Bosons with three-body repulsion on the chain of linked triangles at filling 1

Each site of the infinite chain of linked triangles (each triangle has a base AA and a tip B, and a link joins each base to the next) holds any number of bosons, n = b†b. An A site (2/3 of all) has 1 tip bond, 1 base bond and 1 link bond, and a B site has 2 tip bonds.
H = −Σ_tip K_ij − ½ Σ_base K_ij − ¼ Σ_link K_ij + Σ u_i, with K_ij = b_i†b_j + h.c. and u = ½n(n − 1) + (4/3)n(n − 1)(n − 2).
Bound e, the lowest energy per site at mean density ⟨n⟩ = 1.

Bounds and percentage ranges are rounded outwards (lower ends down, upper ends up). Gaps and other percentages come from the printed numbers.

Anderson's bound writes H as a sum of overlapping cluster Hamiltonians h, each at least its lowest level. A chemical potential handles the density: replacing u by v = u + 0.2n shifts e by 0.2. Each h conserves N = Σ n, so small N can be diagonalized (levels at or near the minimum are rounded down, to certified floors). For the tail of large N, h is bounded by a sum of one-site floors, since ±K_ij ≤ n_i + n_j.
A tip bond, from A to B, has h = −K₁₂ + (4/7)v₁ + ½v₂. On |0, 2⟩, |1, 1⟩, |2, 0⟩ it is [0.7, −√2, 0; −√2, 3/14, −√2; 0, −√2, 0.8]. For N = 0…4 the lowest levels are 0, −0.893, −1.5362, −1.532, −0.357. For whole n the floor is (16/21)n³ − 2n² + (37/105)n ≥ 5n − 398/35 on A and (2/3)n³ − 1.75n² + (11/60)n ≥ 5n − 12.2 on B, so h ≥ 5N − 165/7, which is at least 1.4285 from N = 5 on.
A base bond has h = −½K₁₂ + (2/7)(v₁ + v₂). On |1, 1⟩, |2, 0⟩ (symmetrized) it is [4/35, −1; −1, 0.4]. For N = 0…4 the lowest levels are 0, −0.443, −0.7531, −0.728, −0.09. For whole n the floor is (8/21)n³ − n² + (37/210)n ≥ 2n − 4.6 on each end, so h ≥ 2N − 9.2, which is at least 0.8 from N = 5 on.
A link bond has 1/2 times the h of a base bond.
So e ≥ −0.2 + 2/3 × (−1.5362) + 1/3 × (−0.7531) + 1/3 × (−0.3766) ≥ −1.601.

For the star of bonds around an A site, let h be 0.73u + 0.36n at the centre, plus 0.325u + 0.275n − 0.7K for its tip neighbour, plus 0.12u + 0.11n − 0.25K for its base neighbour, plus 0.03u + 0.09n − 0.125K for its link neighbour. For N = 0…6 the lowest levels are 0, −0.453, −0.732, −0.8216, −0.8208, −0.758, −0.602, and none is below −0.290 from there to N = 9. For whole n the floor is (73/75)n³ − 2.555n² + (13/15)n ≥ 0.9n − 2.5 on the centre, (13/30)n³ − 1.1375n² + (67/240)n ≥ 0.9n − 2.325 on one tip, 0.16n³ − 0.42n² + 0.12n ≥ 0.9n − 1.96 on one tip and 0.04n³ − 0.105n² + 0.03n ≥ 0.9n − 2.6 on one tip, so h ≥ 0.9N − 9.385, which is at least −0.385 from N = 10 on.
For the star of bonds around a B site, let h be 0.35u + 0.11n at the centre, plus the mean of 0.24u + 0.2n − 0.6K over its 2 tip neighbours. For N = 0…6 the lowest levels are 0, −0.319, −0.555, −0.6664, −0.645, −0.43, 0.108. For whole n the floor is (7/15)n³ − 1.225n² + (161/600)n ≥ 0.9n − 2.43 on the centre and 0.16n³ − 0.42n² + 0.06n ≥ 0.9n − 2.08 on each of 2 tips, so h ≥ 0.9N − 6.59, which is at least −0.29 from N = 7 on.
The stars add up to H with u replaced by u + 0.66n, so e ≥ −0.66 + 2/3 × (−0.8216) + 1/3 × (−0.6664) ≥ −1.430.

Trial states bound e from above. The best Gutzwiller product of one-site states that was found has probabilities P(0), P(1), … ≈ 0.257, 0.511, 0.223, 0.009, <0.001, … with |⟨b⟩| = 0.92 on A, and 0.237, 0.506, 0.245, 0.012, <0.001, … with |⟨b⟩| = 0.94 on B. From its unrounded amplitudes, on-site energy 0.3407 and hopping −1.5715 give e ≤ −1.230. Products of clusters of 2 sites, holding 1/2 of the tip bonds and 1/2 of the link bonds, give −1.263. Matrix-product states of bond dimension 2, 4, 8 and 12 give −1.343, −1.368, −1.371 and −1.371.

In the table, a cluster's bonds first have equal weights within a class, each with its share of its ends. Then each u, n and bond gets its own weight. The chemical potential is optimized for every entry. Sectors up to the listed N (lower for a row's smaller clusters) are certified one by one, on symmetric states, which hold the lowest level by Perron–Frobenius. A double star is a bond and every bond that touches it. A star's rim is the bonds among its tips. 'With all neighbours' adds every adjacent site, and all bonds among them. A ball of radius 2 has the sites within two steps of one, and their bonds. Reweighting the balls of radius 2 stalled, so that entry repeats the equal weights' bound. Gaps from the reweighted bounds to −1.371 are relative to T = 1.66, the size of the hopping energy in the matrix-product state.
clusters | sites | N ≤ | states in the largest sector | e ≥ (equal) | e ≥ (reweighted) | gap | seconds
bonds | 2, 2, 2 | 24 | 25 | −1.601 | −1.601 | 14% | 0.2
triangles + link bonds | 3, 2 | 8 | 25 | −1.475 | −1.473 | 6.1% | 0.1
stars | 4, 3 | 10 | 286 | −1.437 | −1.430 | 3.6% | 0.5
stars with their rims | 4, 3 | 13 | 560 | −1.435 | −1.410 | 2.3% | 0.9
triangles with all neighbours | 5 | 13 | 1204 | −1.399 | −1.398 | 1.6% | 0.5
double stars | 4, 5, 6 | 15 | 7752 | −1.408 | −1.398 | 1.6% | 4
bonds with all neighbours | 4, 5, 6 | 15 | 7752 | −1.407 | −1.394 | 1.4% | 3
balls of radius 2 | 7, 5 | 17 | 100947 | −1.398 | −1.398 | 1.6% | 240

Once averaged over the lattice's symmetries, a state has the same ⟨n⟩, ⟨u⟩ and ⟨K⟩ throughout each class, and reweighting exploits that. The optimum of the equally weighted bonds with all neighbours has these uncertified averages (leaving out a cluster whose bonds' best weights are nearly 0, where any missing share lies):
part | averages | its best share of the class's u or K
α: 2 A sites of degree 3 | ⟨n⟩ = 0.97, ⟨u⟩ = 0.27 | 0.02
β: 1 B site of degree 2 | ⟨n⟩ = 1.05, ⟨u⟩ = 0.33 | 0.03
γ: 2 A sites of degree 1 | ⟨n⟩ = 1.00, ⟨u⟩ = 0.23 | <0.01
1 base bond α–α | ⟨K⟩ = 1.77 | 0.02
2 tip bonds α–β | ⟨K⟩ = 1.87 | 0.03
2 link bonds α–γ | ⟨K⟩ = 1.68 | 0.03
δ: 2 A sites of degree 3 | ⟨n⟩ = 0.96, ⟨u⟩ = 0.24 | 0.70
ε: 2 B sites of degree 2 | ⟨n⟩ = 1.05, ⟨u⟩ = 0.32 | 0.96
ζ: 2 A sites of degree 2 | ⟨n⟩ = 0.99, ⟨u⟩ = 0.26 | 0.27
1 link bond δ–δ | ⟨K⟩ = 1.17 | 0.96
2 tip bonds δ–ε | ⟨K⟩ = 1.87 | 0.64
2 base bonds δ–ζ | ⟨K⟩ = 1.80 | 0.97
2 tip bonds ε–ζ | ⟨K⟩ = 1.92 | 0.33
After reweighting, ⟨u⟩ = 0.16 to 0.26 on A sites, ⟨u⟩ = 0.33 on B sites, ⟨K⟩ = 1.79 on base bonds, ⟨K⟩ = 1.89 on tip bonds and ⟨K⟩ = 1.46 on link bonds. Leaving the weights of n, of u or of the bonds unoptimized gives −1.397, −1.402 or −1.405. With all weights free, also making equivalent sites agree on every P(n) up to n = 4 gives −1.393. Thus −1.393 ≤ e ≤ −1.371, and the Gutzwiller bound is too high by 8.4% to 9.9% of T.

With the hopping scaled by s, using reweighted triangles with all neighbours:
s | e ≥ | Gutzwiller e ≤ | its largest |⟨b⟩|
1/4 | −0.202 | −0.136 | 0.83
1/2 | −0.578 | −0.474 | 0.89
3/4 | −0.982 | −0.844 | 0.92
5/4 | −1.821 | −1.628 | 0.95
3/2 | −2.250 | −2.035 | 0.96
2 | −3.120 | −2.867 | 0.98
As e is concave in s, the true hopping energy at s = 1 is at least (−3.12 + 1.371)/1 = −1.749 and at most (−1.371 + 0.578)/0.5 = −1.586.